Ising model on the Cairo pentagonal lattice, with J₁, J₂, J₅ and h

The infinite Cairo pentagonal lattice has sites (0,0), (4,4) of type A and (1,−3), (−3,−1), (3,1), (−1,3) of type B, repeated with periods (8,0) and (0,8), with metric R² = x² + y². Each site has a spin σ = ±1, and H = Σ J σᵢσⱼ − Σ h σᵢ, counting each pair once, with couplings labelled by symmetry class.

class | R² | example | pairs per site
1 | 8 | (5,−1) to (3,1), B–B | 1/3
2 | 10 | (0,0) to (3,1), A–B | 4/3
5 | 32 | (0,0) to (4,4), A–A | 2/3

Bound the ground-state energy per site, E₀, for (J₁, J₂, J₅, h) = (3, −1, 1, 1), (3, 1, 1, 2), (3, 2, −1, 1), (5, −3, −1, 1), (−6, 1, 1, 1) and (3, 1, −1, 2).

With spatial averages M = ⟨σ⟩ and C = ⟨σᵢσⱼ⟩, the energy per site is E = (1/3)J₁C₁ + (4/3)J₂C₂ + (2/3)J₅C₅ − (1/3)hM_A − (2/3)hM_B. An inequality that holds in every state of a small cluster can be averaged over all the cluster's symmetry images. That makes it a linear constraint on these moments in any configuration, periodic or not. Below, a, b, c, … are the values on a cluster's sites, in order, and brackets give the classes of their pairs. Each step adds a constraint that the last optimum violates, and minimizes E again. The steps were picked from a wider search, with the final certificate known.

For (3, −1, 1, 1), E = −(1/3)M_A − (2/3)M_B + C₁ − (4/3)C₂ + (2/3)C₅. Term by term, E ≥ −4 at the moments (M_A, M_B, C₁, C₂, C₅) = (1, 1, −1, 1, −1).
On the pair a (5,−1), b (3,1) [types BB; in class 1], L₁ = ⟨(1−a)(1−b)⟩ = 1 − 2M_B + C₁ ≥ 0. It was −2 at the last optimum; now linear programming gives E ≥ −10/3 at (1, 0, −1, 1, −1).
On (0,0), (4,4) [types AA; in class 5], L₂ = ⟨(1−a)(1−b)⟩ = 1 − 2M_A + C₅ ≥ 0. It was −2; now E ≥ −3 at (0, 0, −1, 1, −1).
On the triangle a (0,0), b (3,1), c (4,4) [types ABA; ab, bc in class 2; ac in 5], ⟨(a−b+c)²⟩ = 3 − 4C₂ + 2C₅ ≥ 1, as the sum is odd, so L₃ = 1 − 2C₂ + C₅ ≥ 0. It was −2; now E ≥ −2 at (1, 0, −1, 1, 1).
On (0,0), (3,1) [types AB; in class 2], L₄ = ⟨(1−a)(1+b)⟩ = 1 − M_A + M_B − C₂ ≥ 0. It was −1; now E ≥ −11/6 at (1/2, 0, −1, 1/2, 0).
The certificate is E + 11/6 = (5/12)L₁ + (1/12)L₂ + (7/12)L₃ + (1/6)L₄ + (7/12)(1 + C₁), in which no term is negative. From above, a search of periodic cells suggests σ = −1 only at (1,−3), (−3,−1), (0,0), (3,1), (−1,3), with periods (8,8), (8,−8) (12-site cell). Per cell 4 of 4, 4 of 16 and 4 of 8 pairs are antiparallel, which matches the optimum, so E₀ = −11/6.
Relative to the ordering energy (a uniformly random configuration’s energy minus this one’s), 11/6, the gap went 118%, 82%, 64%, 9.1%, 0, and dropping one constraint reopens it to 45% (L₁), 9.1% (L₂), 64% (L₃) or 9.1% (L₄). For general couplings the multipliers are (5h − 4J₂ − 4J₅)/12 on L₁, (4J₂ + 4J₅ + h)/12 on L₂, (4J₅ − 4J₂ − h)/12 on L₃, (h − 4J₂ − 4J₅)/6 on L₄ and (4J₁ + 4J₂ + 4J₅ − 5h)/12 on (1 + C₁). Varying h alone, the proof holds for 0 ≤ h ≤ 12/5. Above 12/5 the structure is beaten by σ = +1 everywhere, with moments (1, 1, 1, 1, 1).

For (3, 1, 1, 2), E = −(2/3)M_A − (4/3)M_B + C₁ + (4/3)C₂ + (2/3)C₅. With L₁ to L₄, E ≥ −3 at (0, 0, −1, −1, −1).
On the sites of L₃, (a+b+c)² ≥ 1 gives L₅ = 1 + 2C₂ + C₅ ≥ 0. It was −2; now E ≥ −7/3 at (1, 0, −1, −1, 1).
On the sites of L₄, L₆ = ⟨(1−a)(1−b)⟩ = 1 − M_A − M_B + C₂ ≥ 0. It was −1; now E ≥ −2 at (1/2, 0, −1, −1/2, 0).
The certificate is E + 2 = (1/2)L₁ + (1/6)L₂ + (1/2)L₅ + (1/3)L₆ + (1/2)(1 + C₁). Take σ = −1 only at (5,−1), (0,0), (−5,1), (7,3), (1,5), with periods (8,8), (8,−8) (12-site cell). Per cell 4 of 4, 12 of 16 and 4 of 8 pairs are antiparallel, which matches the optimum, so E₀ = −2.
Relative to the ordering energy, 2, the gap went 50%, 17%, 0, and dropping one constraint reopens it to 50% (L₁), 17% (L₂), 50% (L₅) or 17% (L₆). As C₅ = (1/2)L₁ + (1/2)L₂ + (1/2)L₅ − L₆ − (1/2)(1 + C₁), any configuration within ε of E₀ has −3ε ≤ C₅ ≤ 3ε.

For (3, 2, −1, 1), E = −(1/3)M_A − (2/3)M_B + C₁ + (8/3)C₂ − (2/3)C₅. With L₁ to L₆, E ≥ −13/3 at (0, 0, −1, −1, 1).
On a (4,4), b (0,0), c (−1,3), d (1,5) [types AABB; cd in 1; bc, da in 2; ab in 5], one of a = b, b ≠ c, c ≠ d, d ≠ a must fail. Their failure rates obey (1 − C₅)/2 + 2(1 + C₂)/2 + (1 + C₁)/2 ≥ 1, or L₇ = 2 + C₁ + 2C₂ − C₅ ≥ 0. It was −2; now E ≥ −8/3 at (−1, 1, 1, −1, 1).
The certificate is E + 8/3 = (1/6)L₁ + (1/6)L₅ + (1/3)L₆ + (5/6)L₇ + (1/3)(1 + C₂). Take σ = −1 on type A and σ = +1 on type B. Per cell 0 of 2, 8 of 8 and 0 of 4 pairs are antiparallel, which matches the optimum, so E₀ = −8/3.
Relative to the ordering energy, 8/3, the gap went 63%, 0, and dropping one constraint reopens it to 6.3% (L₁), 13% (L₅), 25% (L₆) or 63% (L₇). For general couplings the multipliers are h/6 on L₁, (2J₁ + 4J₅ − h)/6 on L₅, h/3 on L₆, (2J₁ − h)/6 on L₇ and (4J₂ + h − 4J₁ − 4J₅)/3 on (1 + C₂). Varying h alone, the proof holds for 0 ≤ h ≤ 2.

For (5, −3, −1, 1), E = −(1/3)M_A − (2/3)M_B + (5/3)C₁ − 4C₂ − (2/3)C₅. With L₁ to L₇, E ≥ −19/3 at (0, 0, −1, 1, 1).
On a (0,0), b (−1,3), c (1,5), d (4,4) [types ABBA; bc in 1; ab, cd in 2; da in 5], one of a = b, b ≠ c, c = d, d = a must fail. Their failure rates obey 2(1 − C₂)/2 + (1 + C₁)/2 + (1 − C₅)/2 ≥ 1, or L₈ = 2 + C₁ − 2C₂ − C₅ ≥ 0. It was −2; now E ≥ −4 at (1, 1, 1, 1, 1).
The certificate is E + 4 = (1/3)L₁ + (1/6)L₂ + (1/2)L₃ + (4/3)L₈ + (1/3)(1 − C₂). Take σ = +1 everywhere. Per cell 0 of 2, 0 of 8 and 0 of 4 pairs are antiparallel, which matches the optimum, so E₀ = −4.
Relative to the ordering energy, 4, the gap went 58%, 0, and dropping one constraint reopens it to 13% (L₁), 25% (L₃) or 58% (L₈). Dropping just L₂ costs nothing. As C₁ = 1 + L₃ + L₈ − 4(1 − C₂), and C₁ ≤ 1 always, any configuration within ε of E₀ has 1 − 12ε ≤ C₁ ≤ 1.

For (−6, 1, 1, 1), E = −(1/3)M_A − (2/3)M_B − 2C₁ + (4/3)C₂ + (2/3)C₅. With L₁ to L₈, E ≥ −10/3 at (0, 1, 1, 0, −1).
The certificate is E + 10/3 = (1/12)L₂ + (7/12)L₅ + (1/6)L₆ + (1/2)(1 − M_B) + 2(1 − C₁). Take σ = −1 only where x ≡ 0 mod 8 (6-site cell). Per cell 0 of 2, 4 of 8 and 4 of 4 pairs are antiparallel, which matches the optimum, so E₀ = −10/3.
Relative to the ordering energy, 10/3, dropping one constraint reopens the gap to 30% (L₅) or 10% (L₆). Dropping just L₂ costs nothing. For general couplings the multipliers are (4J₅ + h − 4J₂)/12 on L₂, (4J₂ + 4J₅ − h)/12 on L₅, (4J₂ − 4J₅ + h)/6 on L₆, (4J₅ + 3h − 4J₂)/6 on (1 − M_B) and −J₁/3 on (1 − C₁). Varying h alone, the proof holds for 0 ≤ h ≤ 8. Above 8 the structure is beaten by σ = +1 everywhere, with moments (1, 1, 1, 1, 1).

For (3, 1, −1, 2), E = −(2/3)M_A − (4/3)M_B + C₁ + (4/3)C₂ − (2/3)C₅. With L₁ to L₈, E ≥ −7/3 at (1, 0, −1, 0, 1).
The certificate is E + 7/3 = (1/2)L₁ + (1/3)L₆ + (1/2)L₇ + (1/3)(1 − M_A) + (1/6)(1 − C₅). Take σ = −1 only where x ≡ 3 mod 4 (6-site cell). Per cell 2 of 2, 4 of 8 and 0 of 4 pairs are antiparallel, which matches the optimum, so E₀ = −7/3.
Relative to the ordering energy, 7/3, dropping one constraint reopens the gap to 29% (L₁), 29% (L₆) or 29% (L₇). As C₁ = −1 + (1/2)L₁ − L₆ + (1/2)L₇ + (1 − M_A) − (1/2)(1 − C₅), and C₁ ≥ −1 always, any configuration within ε of E₀ has −1 ≤ C₁ ≤ −1 + 3ε.

The searches whose results were kept took 0.4 s.